Barta and Temple with polynomials for a Coulomb-plus-linear potential in a disc

(a) A particle in the unit disc, with ψ = 0 on the boundary, has H = −∇² + V with V = 8r − 1/r (ħ²/2m = 1). E₀ is its lowest energy with angular momentum ℓ = 1. Enclose E₀.
(b) As in (a), with V = 8r − 6/r.

Bounds are rounded outwards (lower ones down, upper ones up), the second level without V is rounded down, and energy variances are rounded up. Gaps and percentages come from the rounded numbers as printed.

(a) Writing ψ = re^(iθ)f(r) makes f a radial function in 4 dimensions, with ∇²f = f″ + 3f′/r and weight r³.

If f > 0 inside, Barta's inequality gives E₀ ≥ inf U, where U = Hf/f.

For f = (1 − r)(1 − 3r/5) = 1 − 8r/5 + 3r²/5, Hf = 19/(5r) − 16/5 + 37r/5 − 64r²/5 + 24r³/5, and
  r(5 − 3r)(U − 31/2) = 19 − 149r/2 + 173r²/2 − 24r³ = (r − 1/2)²(77/2 − 24r) + 24(r − 5/8)² ≥ 0
so E₀ ≥ 31/2 = 15.5.

Without V the second level of this sector is j² > 49, with j the second zero of the Bessel function of order 1. As for hydrogen, −(1/20)∇² − 1/r ≥ −(1/3)²/(1/20) = −20/9, which leaves 19/20 of the kinetic energy. As
  V + 1/r = 8r ≥ 0
H's second level is E₁ ≥ 931/20 − 20/9 > 44 = ρ. If E₁ ≥ ρ, then (H − E₀)(H − ρ) ≥ 0, so a state of mean energy η < ρ and variance σ² gives Temple's bounds η − σ²/(ρ − η) ≤ E₀ ≤ η.

For f = 1 − r − r²/2 + r³/2, (H − 17)f = 2/r − 12 + 18r − 25r³/2 + 4r⁴. Averaging over the normalized measure, ⟨rⁿ⟩ = 4/(n + 4). Then
  ‖f‖² = ⟨1 − 2r + 2r³ − 3r⁴/4 − r⁵/2 + r⁶/4⟩ = 1 − 8/5 + 8/7 − 3/8 − 2/9 + 1/10 = 23/504
  (f, (H − 17)f) = ⟨2/r − 14 + 29r − 11r² − 55r³/2 + 51r⁴/2 + 9r⁵/4 − 33r⁶/4 + 2r⁷⟩ = 8/3 − 14 + 116/5 − 22/3 − 110/7 + 51/4 + 1 − 33/10 + 8/11 = −17/4620
  ‖(H − 17)f‖² = ⟨4/r² − 48/r + 216 − 432r + 274r² + 316r³ − 546r⁴ + 144r⁵ + 625r⁶/4 − 100r⁷ + 16r⁸⟩ = 8 − 64 + 216 − 1728/5 + 548/3 + 1264/7 − 273 + 64 + 125/2 − 400/11 + 16/3 = 83/770
so η = 17 + (−17/4620)/(23/504) = 21403/1265 and σ² = (83/770)/(23/504) − (102/1265)² < 2.36. Thus E₀ ≥ 21403/1265 − 2.36/(44 − 21403/1265) > 16.832.

So 16.832 ≤ E₀ ≤ 16.920, a gap of 0.59% of the kinetic energy (14.8). Numerically (uncertified) E₀ ≈ 16.9087. On the same scale the lower bounds 15.500 and 16.832 miss it by 9.5% and 0.52%, and the upper by 0.076%.

(b) For f = (1 − r)(1 − 121r/100 + 9r²/20) = 1 − 221r/100 + 83r²/50 − 9r³/20, Hf = 63/(100r) − 1/50 + 479r/100 − 749r²/50 + 332r³/25 − 18r⁴/5, and
  r(1 − r)(100 − 121r + 45r²)(U − 31/6) = 63 − 1556r/3 + 9725r²/6 − 7067r³/3 + 3121r⁴/2 − 360r⁵ = (r − 3/4)²[(r − 3/8)²(1485/2 − 360r) + 8(r − 179/192)² + 60397/192000] + (1682/1125)(r − 321/928)² ≥ 0
so E₀ ≥ 31/6 > 5.1666.

As for hydrogen, −(1/3)∇² − 6/r ≥ −2²/(1/3) = −12, which leaves 2/3 of the kinetic energy. As
  V + 6/r = 8r ≥ 0
H's second level is E₁ ≥ 98/3 − 12 > 20 = ρ.

For f = 1 − 17r/8 + 3r²/2 − 3r³/8, (H − 5)f = 3/(8r) − 17/4 + 61r/4 − 89r²/4 + 111r³/8 − 3r⁴. Averaging over the normalized measure, ⟨rⁿ⟩ = 4/(n + 4). Then
  ‖f‖² = ⟨1 − 17r/4 + 481r²/64 − 57r³/8 + 123r⁴/32 − 9r⁵/8 + 9r⁶/64⟩ = 1 − 17/5 + 481/96 − 57/14 + 123/64 − 1/2 + 9/160 = 23/1344
  (f, (H − 5)f) = ⟨3/(8r) − 323/64 + 795r/32 − 3915r²/64 + 685r³/8 − 4581r⁴/64 + 1137r⁵/32 − 621r⁶/64 + 9r⁷/8⟩ = 1/2 − 323/64 + 159/8 − 1305/32 + 685/14 − 4581/128 + 379/24 − 621/160 + 9/22 = 871/147840
  ‖(H − 5)f‖² = ⟨9/(64r²) − 51/(16r) + 59/2 − 2341r/16 + 13827r²/32 − 12781r³/16 + 3775r⁴/4 − 11343r⁵/16 + 20865r⁶/64 − 333r⁷/4 + 9r⁸⟩ = 9/32 − 17/4 + 59/2 − 2341/20 + 4609/16 − 12781/28 + 3775/8 − 3781/12 + 4173/32 − 333/11 + 3 = 43/9240
so η = 5 + (871/147840)/(23/1344) = 13521/2530 and σ² = (43/9240)/(23/1344) − (871/2530)² < 0.154. Thus E₀ ≥ 13521/2530 − 0.154/(20 − 13521/2530) > 5.3337.

So 5.3337 ≤ E₀ ≤ 5.3443, a gap of 0.065% of the kinetic energy (16.4). Numerically (uncertified) E₀ ≈ 5.34103. On the same scale the lower bounds 5.1666 and 5.3337 miss it by 1.1% and 0.045%, and the upper by 0.020%.